Five strictly correlated dipoles in a dome-shaped dot with a dome-shaped core

In the continuous plane, five dipoles have a density ρ that is the sum of a part ∝ (1 − r²/4) for r < 2, holding 1.5, and a part ∝ √(1 − r²/36) for r < 6, holding 3.5. Pairs at distance d repel with w = 1/d³. V is the least mean repulsion of any plan, a joint distribution of the 5 positions with density ρ.

Bounds on V are rounded outwards (lower ones down, upper ones up), and percentages come from the printed numbers unless stated otherwise.

A first bound uses only ∫r²ρ = 1.5·(4/3) + 3.5·14.4 = 52.4. As Σ_{i<j} d² = 5Σ|r_i|² − |Σr_i|², the mean d² of the 10 pairs is at most (1/2)·52.4 = 26.2, and since w is falling and convex in d², V is at least 10 times w at that d²: V ≥ 0.074.

Upper bounds. The mean number N(r) within r is 1, 2, … at r = 1.14, 1.90, 3.35, 4.51. Cut ρ into 2000 thin annuli of equal weight, deal them into 400 equally likely configurations, optimize each one's angles and rotate it at random. Placing dipoles at N(r) = t, 1 + t, 2 + t, … for 0 < t < 1 gives V ≤ 0.27843, the zigzag t, 2 − t, 2 + t, 4 − t, 4 + t gives 0.23517, and annealing the deal gives 0.22982 (2 s).

Lower bounds. Suppose w ≥ g = u(r) + u(r′) + Σ_{l≤L} K_l(r, r′) cos lθ at all radii and mutual angles θ, where each kernel K_l is positive semidefinite. Summed over all pairs and self-pairs, its term is a sum of squared multipole moments, which average at least those of ρ (zero for l > 0). So V ≥ 4∫ρu + ½∬ρρK₀ − ½Σ∫ρK_l(r, r). A semidefinite program finds g in 16 radial splines, and interval arithmetic checks it everywhere, lowering it slightly where needed. Gaps to the best plan are relative to its repulsion:
L | unknowns | V ≥ | gap | time | g at r = r′ = 2.7
0 | 136 | 0.15755 | 31% | 4 s | 0.00628
1 | 272 | 0.22292 | 3.0% | 5 s | 0.01657 + 0.01516 cos θ
2 | 408 | 0.22870 | 0.49% | 5 s | 0.02298 + 0.02329 cos θ + 0.00537 cos 2θ
3 | 544 | 0.22874 | 0.47% | 5 s | 0.02313 + 0.02352 cos θ + 0.00551 cos 2θ + 0.00002 cos 3θ
4 | 680 | 0.22884 | 0.43% | 6 s | 0.02294 + 0.02326 cos θ + 0.00529 cos 2θ + 0.00002 cos 3θ + 0.00001 cos 4θ
6 | 952 | 0.22887 | 0.41% | 9 s | 0.02293 + 0.02293 cos θ + 0.00524 cos 2θ + 0.00002 cos 3θ + 0.00017 cos 5θ
Terms of g under 0.000005 in size are left out.

So 0.22887 ≤ V ≤ 0.22982. What follows is uncertified. In the best plan, multipole fluctuations account for 17% of the unrounded gap (l = 0), 13% (l = 1), 4% (l = 2), 5% (l = 4) and 2% (l = 5). The rest is any other l, w − g on the plan's pairs, and discretization.

The bound's derivative approximates the Kantorovich potential v = δV/δρ; a trap −v would balance the repulsion. The last three columns are averages over the best plan, for a dipole at r and for the count within r:
r | N(r) | ρ | v − v(5.5) | outward force | distance to nearest neighbour | count's variance
0.48 | 0.20 | 0.27 | 0.365 | 0.12 | 2.3 | 0.16
0.85 | 0.60 | 0.24 | 0.315 | 0.15 | 2.1 | 0.24
1.2 | 1.09 | 0.20 | 0.259 | 0.16 | 2.1 | 0.08
1.5 | 1.54 | 0.15 | 0.212 | 0.15 | 2.3 | 0.25
1.9 | 2.00 | 0.067 | 0.155 | 0.13 | 2.3 | 0.43
2.7 | 2.51 | 0.041 | 0.0800 | 0.068 | 2.9 | 0.26
3.3 | 2.96 | 0.039 | 0.0480 | 0.041 | 3.4 | 0.12
3.9 | 3.46 | 0.035 | 0.0278 | 0.026 | 3.8 | 0.28
4.4 | 3.90 | 0.032 | 0.0162 | 0.019 | 4.1 | 0.39
5 | 4.41 | 0.026 | 0.00614 | 0.015 | 4.4 | 0.36
5.5 | 4.78 | 0.019 | 0 | 0.011 | 4.7 | 0.17

How closely the rounded series for g follow w at r = r′ = 2.7:
θ | w | L = 1 | L = 2 | L = 4 | L = 6
15° | 2.85579 | 0.03121 | 0.05013 | 0.05001 | 0.04967
30° | 0.36629 | 0.02970 | 0.04583 | 0.04572 | 0.04526
45° | 0.11332 | 0.02729 | 0.03945 | 0.03936 | 0.03901
60° | 0.05081 | 0.02415 | 0.03194 | 0.03190 | 0.03184
75° | 0.02815 | 0.02049 | 0.02436 | 0.02437 | 0.02448
90° | 0.01796 | 0.01657 | 0.01761 | 0.01766 | 0.01769
105° | 0.01272 | 0.01265 | 0.01230 | 0.01236 | 0.01231
120° | 0.00978 | 0.00899 | 0.00865 | 0.00868 | 0.00878
150° | 0.00705 | 0.00344 | 0.00550 | 0.00544 | 0.00584
180° | 0.00635 | 0.00141 | 0.00506 | 0.00496 | 0.00505

Each program's dual is a relaxed pair distribution. In any plan 5 + 2⟨Σ_{i<j} cos lθ⟩ is a mean square, but these distributions need to keep it nonnegative only for l ≤ L:
l | L = 1 | L = 2 | L = 4 | L = 6 | plan
1 | 0.3 | 0.9 | 0.9 | 0.9 | 1.1
2 | −8 | 0.9 | 0.8 | 0.8 | 0.7
3 | 11 | 0.2 | 0.6 | 0.7 | 1.4
4 | 11 | 16 | 15 | 15 | 17
5 | 0.4 | 2.6 | 1.0 | 1.4 | 1.2
6 | 5 | 4 | 4 | 3 | 4

Some of the plan's configurations, as radii and angles from the outermost, with their repulsion before rounding:
4.3 at 0°, 3.8 at 85°, 2.5 at 273°, 2.1 at 175°, 0.34 at 25°: repulsion 0.217
4.6 at 0°, 4.1 at 88°, 2.7 at 271°, 1.6 at 174°, 0.59 at 14°: repulsion 0.226
5.1 at 0°, 3.6 at 90°, 3.2 at 270°, 1.4 at 178°, 0.77 at 3°: repulsion 0.221
5.6 at 0°, 3.8 at 93°, 3.0 at 269°, 1.2 at 177°, 0.93 at 5°: repulsion 0.219
5.6 at 0°, 4.8 at 108°, 1.7 at 287°, 1.4 at 178°, 1.1 at 45°: repulsion 0.258